Temple's bound for Be₂H₄¹¹⁺ as a piece of the triangular lattice

Nuclei 1–6, of charges 4, 1, 1, 1, 4, 1, are fixed in the xy plane at (0,1), (0,3), (1,0), (1,2), (2,1) and (2,3), with x in units of 0.4 and y in units of 0.4√3. An electron in ℝ³, at distances r₁, …, r₆ from them, has H = −½Δ − 4/r₁ − 1/r₂ − 1/r₃ − 1/r₄ − 4/r₅ − 1/r₆ in atomic units. We enclose its ground energy E from a trial function's mean ⟨H⟩ and variance σ².

Bounds are rounded outwards (lower ones down, upper ones up), and gaps come from the printed numbers. Each basis's ⟨H⟩ and Eckart's numerator are rounded up, and ρ and Eckart's denominator down.

The point group C₂v makes the sites within {1,5} and {2,6} equivalent. The distances, which the sums use unrounded, are
site | to 1 | to 2 | to 3 | to 4 | to 5 | to 6 | others' charge/distance, summed | ⟨H⟩ in its 1s orbital
1 | 0 | 1.39 | 0.8 | 0.8 | 0.8 | 1.6 | 8.85 | −16.8
2 | 1.39 | 0 | 2.12 | 0.8 | 1.6 | 0.8 | 8.36 | −7.23
3 | 0.8 | 2.12 | 0 | 1.39 | 0.8 | 2.12 | 11.7 | −8.38
4 | 0.8 | 0.8 | 1.39 | 0 | 0.8 | 0.8 | 13.2 | −9.07

The ground state has no node, so the group leaves it unchanged, and all trial functions below are invariant too. If ρ is at most the next level of that symmetry, then ⟨(H−E)(H−ρ)⟩ ≥ 0, so E ≥ ⟨H⟩ − σ²/(ρ − ⟨H⟩) once ⟨H⟩ < ρ. Birman–Schwinger with N Sturmian shells on each of the 6 sites and a bounded tail certifies these floors under the first three such levels:
N | lowest | second | third | time
2 | −23.0 | −13.2 | −12.8 | 40 ms
4 | −19.1 | −11.1 | −9.48 | 30 ms
6 | −18.5 | −10.9 | −8.87 | 50 ms
8 | −18.3 | −10.9 | −8.75 | 0.1 s
12 | −18.3 | −10.9 | −8.69 | 1.9 s
13 | −18.20 | −10.85 | −8.678 | 2.9 s
So take ρ = −10.9.

As a first trial function u, add up
3e^(−2rᵢ²) + 10e^(−15rᵢ²) for i = 1,5.
With T = −½Δ and V = T − H, normalized u has ⟨T⟩ = 6.56, ⟨V⟩ = 23.90, ‖Tu‖² = 165.6, 2⟨Tu,Vu⟩ = 540.9 and ⟨V²⟩ = 761.4. So ⟨H⟩ is in [−17.34, −17.33] and σ² = ‖Hu‖² − ⟨H⟩² ≈ 165.6 − 540.9 + 761.4 − 300.5, from unrounded integrals, is at most 85.6, which gives E ≥ −17.34 − 85.6/6.43 ≥ −30.7.

Now give each site Gaussians with exponents 0.4×2.5ʲ, j = 0–31 for s, 1–10 for p, 1–6 for d and 2–4 for f, and keep their combinations of that symmetry; the interval integrals take 10 s. Temple uses the Ritz vector, and Lehmann's bound is Temple's maximized over the basis, which grows in j or in angular momentum, whichever gives the smaller σ². The split is the percentage of σ² within 0.03 of a site, from 0.03 to 0.3, and beyond 0.3 (uncertified).
basis | size | ⟨H⟩ | σ² ≤ | split | Temple | Lehmann | its gap/(−E)
s, j≤3 | 16 | −17.27 | 68.6 | 38/52/10 | −28.1 | −23.2 | 33%
s, j≤6 | 28 | −17.91 | 47.4 | 82/13/5 | −24.7 | −21.7 | 21%
s, j≤10 | 44 | −17.93 | 12.2 | 72/9/19 | −19.7 | −19.4 | 8.1%
s, j≤15 | 64 | −17.932 | 4.25 | 21/24/55 | −18.54 | −18.50 | 3.1%
sp, j≤15 | 124 | −18.153 | 1.19 | 74/8/18 | −18.32 | −18.31 | 0.86%
sp, j≤20 | 144 | −18.1538 | 0.417 | 27/22/51 | −18.212 | −18.201 | 0.26%
spd, j≤20 | 204 | −18.1608 | 0.109 | 85/5/10 | −18.176 | −18.175 | 0.078%
spd, j≤25 | 224 | −18.16086 | 0.0270 | 39/19/42 | −18.1646 | −18.1640 | 0.017%
spdf, j≤25 | 260 | −18.16104 | 0.0114 | 80/7/13 | −18.1627 | −18.1626 | 0.0086%
spdf, j≤31 | 284 | −18.161047 | 0.00294 | 24/26/50 | −18.16146 | −18.16138 | 0.0018%
In the last row Temple's bound is 0.00294/7.26 ≈ 0.00040 under ⟨H⟩, and beats the Sturmian floor −18.20.

Raising the top exponent from 3.6×10⁷ to 3.6×10⁹ divides σ² by 4.0 and lifts Temple's bound by 0.011, while the unrounded ⟨H⟩ moves by less than 10⁻⁹. A missing cusp costs variance in proportion to (charge × ψ)² at the site. The best ψ has |ψ| = 3.1 at {1,5}, |ψ| = 0.015 at {2,6}, |ψ| = 0.28 at {3} and |ψ| = 0.35 at {4}, which, counting every site, predicts shares of 100%, <1%, <1% and <1%; within 0.03 of the sites, the row spd, j≤20 has 100%, <1%, <1% and <1%. In the row s, j≤3, Lehmann's vector cuts Temple's error, measured from −18.161047, 2.0-fold although only 56% of it is the wanted state; 24% is the last row's second Ritz state, at −10.8.

Leaving out some of the 284 functions moves the two unrounded bounds as follows:
left out | ⟨H⟩ rises by | Lehmann falls by
j>10 | 8.4×10⁻⁵ | 0.74
exponents up to 1 | 0.00019 | 0.00038
p | 0.013 | 0.071
d | 0.0052 | 0.022
f | 0.00019 | 0.0014
those on {1,5} | 1.3 | 3.2
those on {2,6} | 9.0×10⁻⁶ | 5.3×10⁻⁵
those on {3} | 0.0010 | 0.0041
those on {4} | 0.0016 | 0.0033

With ρ = −13.2 from N = 2, Temple's last gap would be 0.00059 in place of 0.00040. Ignoring symmetry, ρ couldn't exceed the first excited level, about −14.97 (uncertified), which would widen the gap at least 2.2-fold. Lehmann's method with two levels under ρ = −8.68 gives E ≥ −18.16130. Its floor for the second level of this symmetry, with the second Ritz value, puts that level in [−10.84417, −10.84362], which is [7.31687, 7.31768] above E. By Eckart's inequality, at most (⟨H⟩ − E)/(ρ − E) ≤ 0.00026/7.26 ≤ 3.6×10⁻⁵ of the last Ritz vector's squared norm lies outside the true state. Altogether −18.1613 ≤ E ≤ −18.161047.